Weighted clusters for the transverse-field Ising ferromagnet on a 1/3-depleted square lattice, J = (−1, −1, −1), h = 1.2

Spins 1/2 with Pauli matrices X, Y, Z sit on an infinite square lattice with 1/3 of its sites removed. Its 2D cell has four sites (A1, A2, B, C), and A2(−1,1) is A2 shifted by (−1,1) cells. Each cell's five bonds form three symmetry classes:
class 1, J₁ = −1: A1–B, A2–B (making three-site paths)
class 2, J₂ = −1: A1–A2(−1,1) (making dimers)
class 3, J₃ = −1: A1–C, A2–C(0,−1) (making three-site paths)
H = Σ J ZᵢZⱼ − h Σ Xᵢ counts each bond once, with h = 1.2. Bound the ground-state energy per site, e.

Bounds are rounded outwards (lower ones down, upper ones up). Gaps and percentages come from the printed numbers.

Let z₁, z₂, z₃ be the means of ⟨ZZ⟩ over each class and x(A), x(B), x(C) those of ⟨X⟩ over each letter's sites. Then e = −0.5 z₁ − 0.25 z₂ − 0.5 z₃ − 0.6 x(A) − 0.3 x(B) − 0.3 x(C). A site's X term anticommutes with its half of its bonds, of norm 1.5 at an A site, 1 at a B site and 1 at a C site. Their squares add, so e ≥ −(1/2)√(1.2² + 1.5²) − (1/4)√(1.2² + 1²) − (1/4)√(1.2² + 1²) ≥ −1.7415.

Any state bounds e from above. These repeat a unit along the given cell vectors, perhaps with commuting or disjoint gates on top, so that interval arithmetic can evaluate them on the infinite lattice.
optimized unit | repeated by | e ≤
four unentangled spins | (1,0) (0,1) | −1.5458
four spins with 5 commuting gates exp(−iθSᶻSᶻ), one a bond, in local axes | (1,0) (0,1) | −1.5559
one 12-site cluster | (2,−1) (1,1) | −1.5546
one 12-site cluster joined by three 4-site gates | (2,−1) (1,1) | −1.5574

For Anderson's cluster bound, spread one cell's total couplings, −2 for z₁, −1 for z₂, −2 for z₃, −2.4 for x(A), −1.2 for x(B) and −1.2 for x(C), over the matching terms in a cluster, to make an operator W. Averaged over its symmetry copies, ⟨W⟩ = 4e in the ground state, so e ≥ λ/4 for its lowest eigenvalue λ. The weights can be tuned, and other terms added with weights that cancel over equivalent places, since neither changes that average. These are five of 36 clusters tried with tuned weights, each the best trade-off of bound and simplicity in its size range, except II, picked as a weaker contrast:
I, A1 with its three neighbours and two further sites: A1, A2(−1,1), B, C, A2, A2(0,1)
II, a class-2 bond with its four neighbours: A1, A2(−1,1), C, C(−1,0), B, B(−1,1)
III, A1 with its three neighbours and four further sites: A1, A2(−1,1), B, C, C(−1,0), A2, A2(0,1), B(−1,1)
IV, B with its two neighbours and eight further sites: B, A1, A2, C, C(0,−1), A1(1,−1), A2(−1,1), A1(0,−1), A2(0,1), C(−1,0), C(1,−1)
V, B with its two neighbours and ten further sites: B, A1, A2, C, C(0,−1), A1(1,−1), A2(−1,1), A1(0,−1), A2(0,1), C(−1,0), C(1,−1), B(1,−1), B(−1,1)

The table has certified lower bounds on e, with the number of free weights in brackets. The gap is from a row's best bound to the best trial state's energy, relative to that energy's magnitude, 1.5574.
cluster | sites | bonds by class | equal weights | tuned weights | added pair terms | added three-site terms | gap | seconds
I | 6 | 2+1+2 | −1.6128 | −1.5740 (5) | −1.5740 (9) | −1.5740 (13) | 1.1% | 0.1
II | 6 | 2+1+2 | −1.5865 | none free | none free | none free | 1.9% | <0.1
III | 8 | 3+1+3 | −1.6248 | −1.5665 (9) | −1.5656 (29) | −1.5655 (103) | 0.52% | 3
IV | 11 | 2+2+6 | −1.6188 | −1.5627 (5) | −1.5611 (15) | not run | 0.24% | 1
V | 13 | 4+2+6 | −1.6152 | −1.5609 (7) | −1.5593 (28) | not run | 0.12% | 21
On V, tuned weights close 94% of the gap from −1.6152 and added pair terms 2.8%.

Number the sites of III from 1 to 8. Each row's terms share its weight evenly.
for | terms | equal weight | mean in a ground state of that W | tuned weight
z₁ | 1–3 | −2/3 | 0.734 | −1.2
z₁ | 2–8 | −2/3 | 0.656 | −0.4
z₁ | 3–6 | −2/3 | 0.598 | −0.4
z₂ | 1–2 | −1 | 0.847 | −1
z₃ | 1–4 | −2/3 | 0.734 | −1.2
z₃ | 2–5 | −2/3 | 0.656 | −0.4
z₃ | 4–7 | −2/3 | 0.598 | −0.4
x(A) | 1 | −0.6 | 0.383 | −1.4
x(A) | 2 | −0.6 | 0.408 | −0.8
x(A) | 6 | −0.6 | 0.777 | −0.1
x(A) | 7 | −0.6 | 0.777 | −0.1
x(B) | 3 | −0.6 | 0.594 | −1
x(B) | 8 | −0.6 | 0.736 | −0.2
x(C) | 4 | −0.6 | 0.594 | −1
x(C) | 5 | −0.6 | 0.736 | −0.2
Equal weights let x(A) be 0.383 on site 1 but 0.777 on the equivalent site 7. Tuning gives these two terms the weights −1.4 and −0.10, and both means become 0.515 in a mixture of the tuned W's lowest states. With these rounded weights, interval Cholesky factorization proves W ≥ −6.2685, so e ≥ −1.5672. The table's −1.5665 comes from a separate certificate, with the weights tuned to seven decimals.

That optimum still tells apart operators that the lattice makes equivalent. Added terms equalize the set below, the best of up to four tried, using one of the 20 further free weights.
added terms | mean beforehand | weight
Z₃Z₄ | 0.607 | −0.11
Z₅Z₈ | 0.636 | 0.11
The 15 earlier weights are now −1.13, −0.38, −0.49, −1, −1.13, −0.38, −0.49, −1.34, −0.75, −0.15, −0.16, −1.07, −0.13, −1.07, −0.13. With this rounding, W ≥ −6.2643, so e ≥ −1.5661, a gain of 0.0011. The table's −1.5656 comes from a separate certificate, with all 29 free weights tuned to seven decimals.

The best lower bound is the table's entry for V with added pair terms, whose certificate isn't printed. So −1.5593 ≤ e ≤ −1.5574. Quantum Monte Carlo on 896 sites at temperature 1/10 gives an uncertified −1.5574 ± 0.0003.

Retuning cluster IV, without added terms, at other values of h gives these bounds, beside some of its uncertified means:
h | e ≥ | x(A) | x(B) | x(C)
0.45 | −1.2924 | 0.15 | 0.22 | 0.22
0.7 | −1.3531 | 0.25 | 0.35 | 0.35
0.95 | −1.4420 | 0.36 | 0.47 | 0.47
1.45 | −1.7217 | 0.67 | 0.75 | 0.76
1.7 | −1.9154 | 0.80 | 0.85 | 0.85
2.2 | −2.3550 | 0.90 | 0.93 | 0.93
Used as a trial state at another h, the original ground state has energy e + (−0.5 x(A) − 0.25 x(B) − 0.25 x(C))(h − 1.2), which can't be below that row's bound. Since e ≤ −1.5574, h = 1.45 gives 0.5 x(A) + 0.25 x(B) + 0.25 x(C) ≤ (−1.7217 + 1.5574)/(−0.25) ≤ 0.658 and h = 0.95 gives 0.5 x(A) + 0.25 x(B) + 0.25 x(C) ≥ (−1.4420 + 1.5574)/0.25 ≥ 0.461.